Two biased qubits with XY exchange, and one mode with transverse coupling

With Pauli matrices X, Y, Z and an untruncated oscillator a, in units of a's quantum,
H = 0.25(X₁ + X₂) + 0.5Z₁ + Z₂ + X₁X₂ + Y₁Y₂ + a†a + 0.8X₂(a + a†).
Bound the ground energy E from below, by sums of squares and by constraints on the ground state's moments.

Bounds are rounded outwards (lower ones down, upper ones up). Gaps and percentages come from the printed numbers, unless stated otherwise.

H is real. A Ritz state with up to 10 quanta gives E ≤ −2.35363735, which is S ≈ 0.288 below the uncoupled level at −2.066. Dropping the square A†A with A = 0.8X₂ + a leaves −0.64 + 0.25(X₁ + X₂) + 0.5Z₁ + Z₂ + X₁X₂ + Y₁Y₂, so E ≥ −2.7057, a gap of 1.2 S.

Any other squares A†A may be dropped too, if what remains acts on the qubits alone. Letting A combine a, a† and qubit operators of the same symmetry gives −2.3850, closing 91% of that gap. Further terms in A, the best pair first, with the runners-up in brackets:
Z₁Z₂a and Z₁Z₂a†: −2.3589, 99% closed (in their place, the pair with Y₁Y₂a would reach about −2.3593 and that with Z₁a −2.3638).
Z₁a and Z₁a†: −2.3570, 99% closed (in their place, the pair with Z₂a would reach about −2.3570 and that with X₁X₂a −2.3588).
iY₁X₂a and iY₁X₂a†: −2.3550, 99.6% closed (in their place, the pair with X₁X₂a would reach about −2.3550 and that with Z₂a −2.3566).
X₂a and X₂a†: −2.35381, 99.95% closed (in their place, the pair with X₁a would reach about −2.35387 and that with iY₁a −2.35409).

Pruned and rounded, such a certificate is H = R + Σ Qᵢⱼvᵢ†vⱼ, with Q positive semidefinite and given by its lower triangle:
v = (X₂, iY₂, X₁Z₂, iY₁Z₂, Z₁X₂, iZ₁Y₂, a, a†, Z₁Z₂a, Z₁Z₂a†),
Q = [0.856; −0.467, 0.429; −0.228, 0.34, 0.337; 0.389, −0.347, −0.274, 0.286; 0.013, 0.028, 0.041, −0.018, 0.015; −0.12, −0.037, −0.089, 0.016, −0.033, 0.106; 0.568, −0.119, 0.079, 0.098, 0.024, −0.17, 0.693; 0.157, −0.119, −0.079, 0.098, 0, −0.002, 0.041, 0.045; 0.086, −0.055, −0.001, 0.027, −0.009, 0.057, 0.021, 0.044, 0.242; −0.082, 0.031, −0.001, −0.027, −0.009, 0.018, −0.044, −0.021, −0.041, 0.02].
Expanding reproduces H's terms with oscillators, for example:
X₂a: 0.568 + 0.157 + 0.057 + 0.018 = 0.8
a†a: 0.693 + 0.045 + 0.242 + 0.02 = 1
X₁a: 0.027 − 0.027 = 0
iY₁a: 0.001 − 0.001 = 0
iY₂a: 0.119 − 0.119 + 0.009 − 0.009 = 0
X₁Z₂a: 0.079 − 0.079 = 0
iY₁Z₂a: −0.098 + 0.098 = 0
Z₁X₂a: −0.055 + 0.031 + 0.024 = 0
iZ₁Y₂a: −0.086 − 0.082 + 0.17 − 0.002 = 0
a²: 0.041 − 0.041 = 0
What remains is R = −2.094 + 0.25(X₁ + X₂) + 0.288X₁X₂ + 0.14Y₁Y₂ − 0.142Z₁Z₂, whose lowest eigenvalue gives E ≥ −2.384. This short version closes 91% of the first gap.

Allowing every A that is linear in the oscillator is the same as minimizing ⟨H⟩ over moments of degree 2 with all ⟨A†A⟩ ≥ 0, and gives −2.353674. An eigenstate also has ⟨[H, O]⟩ = 0, which that optimum violates. Of the most violated cases, these four gain most, with shares from unrounded bounds:
[H, iY₁X₂a†a] = 0.8i(Y₁a − Y₁a†) − 2(Z₁a†a − Z₂a†a) + X₁X₂a†a − 2Y₁Y₂a†a − 0.5Z₁X₂a†a has the mean −0.020. Imposed alone, it closes 64% of what is left.
[H, X₁a] = −0.8X₁X₂ − X₁a + iY₁a − 2iZ₁Y₂a has the mean −0.0071. Imposed alone, it closes 47% of what is left.
[H, Z₁X₂a] = −0.8Z₁ − 2iY₁a − 0.5iY₁X₂a − Z₁X₂a + 2iZ₁Y₂a has the mean 0.0099. Imposed alone, it closes 46% of what is left.
[H, iY₁a] = −0.8iY₁X₂ + X₁a − iY₁a − 0.5Z₁a − 2Z₁X₂a has the mean 0.012. Imposed alone, it closes 43% of what is left.
A ground state has ⟨O†[H, O]⟩ ≥ 0 as well, since O cannot lower its energy. One case limits the fourth moment:
O = a²: ⟨1.6X₂a†²a + 2a†²a²⟩ ≤ 0.

In the table O runs over the products whose commutator fits the degree, and ⟨Oᵢ†[H, Oⱼ]⟩ is a positive matrix. A row keeps the bound from a subset of its constraints if that came out higher.
constraints | moments | lower bound | gap/S | time
degree 2: squares | 51 | −2.353674 | 1.3e-4 | 20 ms
and [H, O] | 51 | −2.35363741 | 2.1e-7 | 20 ms
and O†[H, O] | 51 | −2.35363737* | 6.9e-8 | 80 ms
degree 4: squares alone | 125 | −2.353674 | 1.3e-4 | 70 ms
and O†[H, O] for O = a² | 125 | −2.35363794 | 2.0e-6 | 60 ms
and [H, O] | 125 | −2.35363737 | 6.9e-8 | 70 ms
and O†[H, O] | 125 | −2.35363737* | 6.9e-8 | 0.2 s
*Proved, but the solver was too inaccurate to tell whether these constraints give more.
Squares of degree 4 alone gain nothing, as their quartic terms cannot cancel. The solver's residuals are bounded with the ground state's ‖aᵏψ‖ ≤ 0.8ᵏ, which follows from taking those powers for O. Maximizing ⟨H⟩ under the last row's constraints gives E ≤ −2.3536373 with no trial state.

With ⟨H⟩ held below the Ritz bound, the sixth row encloses these moments of the equal mixture of ground states:
moment | first row's optimum (uncertified) | proved
⟨X₁⟩ | −0.085 | [−0.0878, −0.0877]
⟨Z₁⟩ | 0.036 | [0.0352, 0.0353]
⟨X₂⟩ | 0.069 | [0.0701, 0.0702]
⟨Z₂⟩ | −0.241 | [−0.2425, −0.2424]
⟨X₁X₂⟩ | −0.944 | [−0.9425, −0.9424]
⟨Y₁Y₂⟩ | −0.736 | [−0.7359, −0.7358]
⟨X₂a⟩ | −0.432 | [−0.4305, −0.4304]
⟨a²⟩ | 0.346 | [0.3443, 0.3444]
⟨a†a⟩ | 0.245 | [0.2426, 0.2427]